42 particles with the image-screened repulsion 1/r − 1/√(r² + 1) in a periodic 2D cell

42 identical classical particles lie in a periodic cell of area 42, which is a 1 : √3 rectangle. They and their images interact by v(r) = 1/r − 1/√(r² + 1). Enclose e₀, the least value of the energy per particle e.

Bounds, including the one on the difference from the infinite crystal, are rounded outwards (lower ones down, upper ones up). Gaps come from the printed bounds.

The edges are 4.924, 8.529, and the wave exp(2πik·x) with indices (n₁ n₂) has k² = q/72.746, where q = 3n₁² + n₂². Take Ewald's split v = s + w with s = ∫ exp(−τr²) (1 − exp(−τ)) dτ/√(πτ) over τ > π, and let a hat denote the Fourier transform. Then e = b + ½ Σ s(r) + ½ Σ m ŵ(k). The first sum is over a particle's partners and images, averaged over particles, and the second over k ≠ 0, with m = |Σ exp(2πik·x)|²/1764. The constant is b = [ŵ(0) − w(0)]/2 = 1.640419628. Both sums are nonnegative, so e₀ ≥ 1.6404.

A Bravais lattice fits if its reciprocal basis has integer indices with determinant ±42. The best found are:
basis | q | first three r (partners) | ½ Σ s | ½ Σ m ŵ | e, at most
(1 9) (5 3) | 84, 84 | 1.075 (6), 1.861 (6), 2.149 (6) | 0.0192642405 | 0.0181143510 | 1.677798220
(2 −8) (5 1) | 76, 76 | 1.022 (4), 1.218 (2), 1.641 (2) | 0.02171 | 0.02034 | 1.68247
(4 −5) (2 8) | 73, 76 | 1.002 (2), 1.022 (2), 1.268 (2) | 0.02287 | 0.02139 | 1.68468
(1 8) (5 −2) | 67, 79 | 0.96 (2), 1.042 (2), 1.407 (2) | 0.0254 | 0.0237 | 1.6896
None of 304 numerical descents beats the first.

Following Delsarte and Yudin, move a function g(x) = Σ g_k cos(2πk·x)/42 from the first sum to the second. Both stay nonnegative if g lies below s summed over images and g_k ≥ −ŵ(k), and the bound rises by [g₀ − g(0)]/2. Linear programs find g, and Taylor bounds on boxes prove the inequality. Gaps are relative to the 0.0374 between b and the upper bound. Unused waves have g_k = 0, so their ½ Σ m ŵ is dropped, which is listed for the best trial on the same scale. The relaxed (dual) optimum can give an unused wave an impossible m ≤ −0.002, and the first with k² < 5.5 is named.
q up to | waves | lower bound | gap | dropped | violated | seconds
21 | 40 | 1.6437 | 91% | 48% | m(0 5) = −0.46 | 0.2
48 | 84 | 1.6555 | 60% | 48% | m(0 7) = −0.061 | 0.4
81 | 148 | 1.6593 | 49% | 48% | m(4 7) = −0.024 | 0.8
163 | 298 | 1.677688 | 0.29% | under 0.1% | m(0 13) = −0.012 | 2.4 (second of two passes)
244 | 444 | 1.67779321 | 0.013% | under 0.1% | – | 3.2 (second of two passes)
364 | 668 | 1.677798120 | 0.00027% | under 0.1% | – | 3.3 (second of two passes)
So 1.677798120 ≤ e₀ ≤ 1.677798220. The smallest gaps also reflect the solver's tolerance, which tightens from row to row.

Some waves of the best certificate, with m averaged over those related by symmetry (uncertified; 0 means zero within the solvers' tolerance):
indices | number | q | k | ŵ | ŵ + g_k | m, relaxed | m, trial
(0 1) | 2 | 1 | 0.117 | 2.48 | 2.53 | 0 | 0
(1 0) | 2 | 3 | 0.203 | 1.64 | 1.68 | 0 | 0
(0 2) | 2 | 4 | 0.234 | 1.41 | 1.44 | 0 | 0
(0 8) | 2 | 64 | 0.938 | 0.0181 | 0.00406 | 0 | 0
(4 4) | 4 | 64 | 0.938 | 0.0181 | 0.00414 | 0 | 0
(1 8) | 4 | 67 | 0.960 | 0.0153 | 0.0024 | 0 | 0
(4 5) | 4 | 73 | 1.002 | 0.0110 | 0.00045 | 0 | 0
(5 0) | 2 | 75 | 1.015 | 0.00982 | 3.8×10⁻⁶ | 0 | 0
(2 8) | 4 | 76 | 1.022 | 0.00930 | 4.0×10⁻⁶ | 0 | 0
(3 7) | 4 | 76 | 1.022 | 0.00930 | 1.8×10⁻⁶ | 0 | 0
(5 1) | 4 | 76 | 1.022 | 0.00930 | 1.7×10⁻⁶ | 0 | 0
(5 2) | 4 | 79 | 1.042 | 0.00790 | 7.5×10⁻⁷ | 0 | 0
(0 9) | 2 | 81 | 1.055 | 0.00709 | 1.2×10⁻⁶ | 0 | 0
(1 9) | 4 | 84 | 1.075 | 0.00604 | 0 | 0.50 | 0.50
(4 6) | 4 | 84 | 1.075 | 0.00604 | 0 | 0.50 | 0.50
(5 3) | 4 | 84 | 1.075 | 0.00604 | 0 | 0.50 | 0.50
(3 8) | 4 | 91 | 1.118 | 0.00416 | 7.4×10⁻⁷ | 0 | 0
(5 4) | 4 | 91 | 1.118 | 0.00416 | 1.1×10⁻⁶ | 0 | 0
(2 9) | 4 | 93 | 1.131 | 0.00374 | 1.5×10⁻⁶ | 0 | 0
(4 7) | 4 | 97 | 1.155 | 0.00303 | 2.1×10⁻⁶ | 0 | 0

The infinite triangular crystal has e = 1.677798220. The trial matches that, and nothing in this cell is more than 1.0×10⁻⁷ lower.